Contact forces on a line: energy bounds for ABC with masses 1 : 4 : 2

Particles on a continuous line, at zero total momentum, have H = Σpᵢ²/2mᵢ − Σgᵢⱼ δ(xᵢ − xⱼ), with ħ = 1, masses m_A = 1, m_B = 4 and m_C = 2, and couplings g_AC = 1, g_BC = 4 and g_AB = 1, 2 or 5. Bound the bottom E of the spectrum of ABC, and test its stability.

Bounds given as decimals are rounded outwards (lower ones down, upper ones up), and decimal values of ε down. Percentages come from the printed numbers.

Pairs. If the kinetic energy is shared out as Σaᵢⱼpᵢⱼ², with pᵢⱼ conjugate to xᵢ − xⱼ, each attractive pair contributes at least −g²/4a. With μ the reduced mass, the naive a = 1/(4μ) drops the pairs' overall motion, and Hall and Post's a = (mᵢ + mⱼ)/(2μΣm) does not. Their optimized version also mixes spectators' momenta into each pᵢⱼ (particles are numbered alphabetically). Percentages are gaps to the best upper bound, relative to its size.
For g_AB = 1, the attractive pairs AB, AC and BC get a = (5/16, 3/8, 3/16) and E ≥ −4/5 − 2/3 − 64/3 = −114/5 (88%), or a = (25/56, 9/28, 9/28) and E ≥ −14/25 − 7/9 − 112/9 ≥ −13.79 (14%). With p₁₂ = (p₁ − p₂)/2 − (7/15)p₃, p₁₃ = (p₁ − p₃)/2 − (34/77)p₂ and p₂₃ = (p₂ − p₃)/2 + (1/7)p₁, the shares can be a = (0.2874, 0.3270, 0.3735), rounded down, and E ≥ −12.35 (1.7%).
For g_AB = 2, the attractive pairs AB, AC and BC get a = (5/16, 3/8, 3/16) and E ≥ −16/5 − 2/3 − 64/3 = −126/5 (81%), or a = (25/56, 9/28, 9/28) and E ≥ −56/25 − 7/9 − 112/9 ≥ −15.47 (11%). With p₁₂ = (p₁ − p₂)/2 − (13/30)p₃, p₁₃ = (p₁ − p₃)/2 − (3/8)p₂ and p₂₃ = (p₂ − p₃)/2 + (1/6)p₁, the shares can be a = (0.4067, 0.2314, 0.3695), rounded down, and E ≥ −14.37 (3.3%).
For g_AB = 5, the attractive pairs AB, AC and BC get a = (5/16, 3/8, 3/16) and E ≥ −20 − 2/3 − 64/3 = −42 (78%), or a = (25/56, 9/28, 9/28) and E ≥ −14 − 7/9 − 112/9 = −245/9 (16%). With p₁₂ = (p₁ − p₂)/2 − (13/36)p₃, p₁₃ = (p₁ − p₃)/2 − (7/48)p₂ and p₂₃ = (p₂ − p₃)/2 + (3/11)p₁, the shares can be a = (0.5513, 0.1336, 0.3476), rounded down, and E ≥ −24.72 (4.9%).

Orderings. Cut space into the orderings of the particles, and split each contact's g into shares y and y′ for the two orderings that meet there. In one ordering, give the particles numbers u that step up by y from left to right. Completing the squares |∂ᵢΨ + 2mᵢuᵢΨ|², with Σmu shifted to 0, absorbs those shares and leaves the energy ε = −2[Σmu² − (Σmu)²/Σm], so E ≥ min ε. One choice is y = g/2. Another is Barta's, 2mᵢuᵢ = −∂ᵢ ln ψ for ψ = exp(−Σκᵢⱼ|xᵢ − xⱼ|) with κ = μg, and then ε is ψ's local energy. Mirror images are counted together.
For g_AB = 1, κ = 4/5 (AB), 2/3 (AC) and 16/3 (BC).
ordering | ε for y = g/2 | 2mu from ψ | its ε
ABC | −13 | −22/15, −68/15, 6 | −569/45
ACB | −115/7 | −22/15, −14/3, 92/15 | −101/9
BAC | −19/7 | −92/15, 2/15, 6 | −617/45
Halving is limited by ACB, where u = (0, 1/2, 5/2) and E ≥ −2[51/2 − 11²/7] = −115/7 (35%). Barta's choice is limited by BAC, and gives E ≥ −617/45 (13%).
For g_AB = 2, κ = 8/5 (AB), 2/3 (AC) and 16/3 (BC).
ordering | ε for y = g/2 | 2mu from ψ | its ε
ABC | −108/7 | −34/15, −56/15, 6 | −599/45
ACB | −115/7 | −34/15, −14/3, 104/15 | −631/45
BAC | −45/7 | −104/15, 14/15, 6 | −139/9
Halving is limited by ACB, where u = (0, 1/2, 5/2) and E ≥ −2[51/2 − 11²/7] = −115/7 (18%). Barta's choice is limited by BAC, and gives E ≥ −139/9 (11%).
For g_AB = 5, κ = 4 (AB), 2/3 (AC) and 16/3 (BC).
ordering | ε for y = g/2 | 2mu from ψ | its ε
ABC | −195/7 | −14/3, −4/3, 6 | −181/9
ACB | −115/7 | −14/3, −14/3, 28/3 | −245/9
BAC | −195/7 | −28/3, 10/3, 6 | −229/9
Halving is limited by ABC, where u = (0, 5/2, 9/2) and E ≥ −2[131/2 − 19²/7] = −195/7 (18%). Barta's choice is limited by ACB, and gives E ≥ −245/9 (16%).

Best shares. Maximizing min ε, with y + y′ ≥ g at each contact, is a convex problem, whose solution is rounded here. The last column compares its multipliers with the orderings' probabilities in the best one-term trial state, each rounded so that they add up to 1. For g_AB = 1:
ordering | y | ε | probability
ABC | 0.229, 2.01 | −12.16 | 0.458 / 0.452
ACB | −0.363, 1.99 | −12.16 | 0.420 / 0.431
BAC | 0.771, 1.363 | −12.15 | 0.122 / 0.117
So E ≥ −12.16, and with six decimals in y, E ≥ −12.1552 (0.065%, 0.05 s).
For g_AB = 2:
ordering | y | ε | probability
ABC | 0.73, 1.993 | −13.93 | 0.445 / 0.454
ACB | 0.024, 2.007 | −13.93 | 0.394 / 0.395
BAC | 1.27, 0.976 | −13.92 | 0.161 / 0.151
So E ≥ −13.93, and with six decimals in y, E ≥ −13.9226 (0.037%, 0.01 s).
For g_AB = 5:
ordering | y | ε | probability
ABC | 2.317, 1.829 | −23.61 | 0.433 / 0.455
ACB | 1.09, 2.171 | −23.61 | 0.326 / 0.310
BAC | 2.683, −0.09 | −23.60 | 0.241 / 0.235
So E ≥ −23.61, and with six decimals in y, E ≥ −23.604 (0.19%, 0.02 s).

Upper bounds. The state exp(−Σ c × gap between neighbours) is continuous if each rate c depends only on the two groups that the gap separates, and an ordering then has weight Π1/c, as does its mirror image.
For g_AB = 1, ψ has c = 22/15 (A|BC), 92/15 (B|AC) and 6 (C|AB), and the weighted mean of its ε gives E ≤ −12.13. Rates (1.6, 6.2, 5.9) give −12.1417, and a sum of six such terms gives −12.1473 (0.4 s).
For g_AB = 2, ψ has c = 34/15 (A|BC), 104/15 (B|AC) and 6 (C|AB), and the weighted mean of its ε gives E ≤ −13.90. Rates (2.3, 6.9, 6) give −13.9134, and a sum of six such terms gives −13.9175 (0.7 s).
For g_AB = 5, ψ has c = 14/3 (A|BC), 28/3 (B|AC) and 6 (C|AB), and the weighted mean of its ε gives E ≤ −1057/45. Rates (4.7, 9.1, 6.2) give −23.528, and a sum of six such terms gives −23.559 (0.8 s).

Result. The same method bounds the fragments, whose energies are the break-up thresholds. For g_AB = 1, −12.1552 ≤ E ≤ −12.1473. The thresholds obey E(BC) ≥ −32/3, E(AB) ≥ −2/5 and E(AC) ≥ −1/3, so ABC is stable by at least 1.4. For g_AB = 2, −13.9226 ≤ E ≤ −13.9175. The thresholds obey E(BC) ≥ −32/3, E(AB) ≥ −8/5 and E(AC) ≥ −1/3, so ABC is stable by at least 3.2. For g_AB = 5, −23.604 ≤ E ≤ −23.559. The thresholds obey E(BC) ≥ −32/3, E(AB) ≥ −10 and E(AC) ≥ −1/3, so ABC is stable by at least 12.